The mixture A₄B₄C in a three-dimensional trap, with Gaussian forces

Four bosons A of mass 4, four bosons B of mass 6 and one particle C of mass 1 move in ℝ³, each with p²/2m + ½mx² (ħ = ω = 1). A pair at distance r has V = 0.5 exp(−r²) for AA, V = −1.5 exp(−r²) for AB, V = −2 exp(−r²) for AC, V = 0.5 exp(−r²) for BB and V = exp(−r²) for BC. E is the ground-state energy.

Bounds, including those on the pairs' levels, are rounded outwards (lower ones down, upper ones up). The gap and percentages come from the printed numbers.

The total mass is 16 + 24 + 1 = 41. Post's identity makes H − 3/2 a sum of pair terms ½wp² + ½kr² + V, with k = mm′/41 and w = (m + m′)²/(41mm′). Bazley's projection certifies their levels.
pair | number | k | w | √(wk) | first order | level ≥
AA | 6 | 16/41 | 4/41 | 0.1951 | 0.2927 + 0.2722 | 0.5265
AB | 16 | 24/41 | 25/246 | 0.2439 | 0.3659 − 0.8896 | −0.6734
AC | 4 | 4/41 | 25/164 | 0.12195 | 0.1829 − 0.5926 | −0.9591
BB | 6 | 36/41 | 4/41 | 0.29268 | 0.4390 + 0.3248 | 0.7437
BC | 4 | 6/41 | 49/246 | 0.1707 | 0.2561 + 0.3136 | 0.4470
So E ≥ 1.5 + 6 × 0.5265 − 16 × 0.6734 − 4 × 0.9591 + 6 × 0.7437 + 4 × 0.4470 = −3.7016.

The internal kinetic energy of A₄ and B₄ can be reshared, since any normalized mix of pᵢ − P/N, pⱼ − P′/N′ and two species' relative momentum is conjugate to r, with P and P′ their total momenta. A share s from N bosons of total mass M gives like pairs w = 4s/M, and n unlike pairs √w = Σ√(s(N − 1)²/Mn) + √((M + M′)²/41MM′n). A gives 0.025 (was 16/41) to AA, 0.802 (was 24/41) to AB and 0.173 (was 1/41) to AC; B gives 0.874 (was 16/41) to AB, 0.119 (was 24/41) to BB and 0.007 (was 1/41) to BC (0.86 s to optimize).
pair | w, rounded down | √(wk) | first order | level ≥
AA | 0.025 × 1/4 ≥ 0.0062500 | 0.04939 | 0.0741 + 0.4182 | 0.4112
AB | [√(0.802 × 9/256) + √(0.874 × 3/128) + √(25/3936)]² ≥ 0.15267 | 0.2989 | 0.4484 − 0.8078 | −0.5080
AC | [√(0.173 × 9/64) + √(289/2624)]² ≥ 0.23799 | 0.1524 | 0.2286 − 0.4878 | −0.7463
BB | 0.119 × 1/6 ≥ 0.019833 | 0.13196 | 0.1979 + 0.4053 | 0.5808
BC | [√(0.007 × 3/32) + √(625/3936)]² ≥ 0.17986 | 0.16224 | 0.2434 + 0.3266 | 0.4381
Now E ≥ 1.5 + 6 × 0.4112 − 16 × 0.5080 − 4 × 0.7463 + 6 × 0.5808 + 4 × 0.4381 = −1.9088.

From above take exp(−½Σar²), with a = 0.324 for AA, 1.13 for AB, 0.401 for AC, 0.781 for BB and 0.0333 for BC. A pair has ⟨r²⟩ = (3/2)R and ⟨exp(−r²)⟩ = (1 + R)^(−3/2), where R is its resistance in a network of conductances a. Modes within A have stiffness 4 × 0.324 + 4 × 1.13 + 1 × 0.401 = 6.217 and within B have stiffness 4 × 1.13 + 4 × 0.781 + 1 × 0.0333 = 7.6773. Energies are rounded up.
pair | R | (3/4)a(1/m + 1/m′) | (3/4)kR | ⟨V⟩ | all such pairs
AA | 2/6.217 ≈ 0.3217 | 0.1215 | 0.0942 | 0.3291 | 3.2688
AB | (3/4)/6.217 + (3/4)/7.6773 + 1/18.203 ≈ 0.27326 | 0.3532 | 0.1200 | −1.0440 | −9.1328
AC | (3/4)/6.217 + 1/1.7362 ≈ 0.6966 | 0.3760 | 0.0510 | −0.9050 | −1.9120
BB | 2/7.6773 ≈ 0.2605 | 0.1953 | 0.1716 | 0.3534 | 4.3218
BC | (3/4)/7.6773 + 1/1.6065 ≈ 0.7202 | 0.0292 | 0.0791 | 0.4433 | 2.2064
With the centre of mass, E ≤ 0.2522.

So −1.9088 ≤ E ≤ 0.2522. The gap 2.1610 is 8.2% of the trial state's Σ|⟨V⟩| = 26.2, and resharing closed 45% of Post's. Gaussians of the unrounded widths overshoot the reshared levels by totals of 0.1600 for AA, 0.0483 for AB, 0.5941 for AC, 0.0078 for BB and 1.0865 for BC, leaving 0.2643 for the trial state's extra kinetic energy and rounding. Attraction wins, as E is below the free 13.5. Without the trap this state has internal energy −5.283 or less, so some of the atoms bind by themselves.

Changing only AB gives:
V for AB | A's share to AB | Post | reshared | upper
1.5 exp(−r²) | 0.271 | 22.760 | 23.790 | 26.555
−0.75 exp(−r²) | 0.715 | 5.087 | 6.308 | 8.287
−3 exp(−r²) | 0.883 | −22.696 | −19.704 | −17.324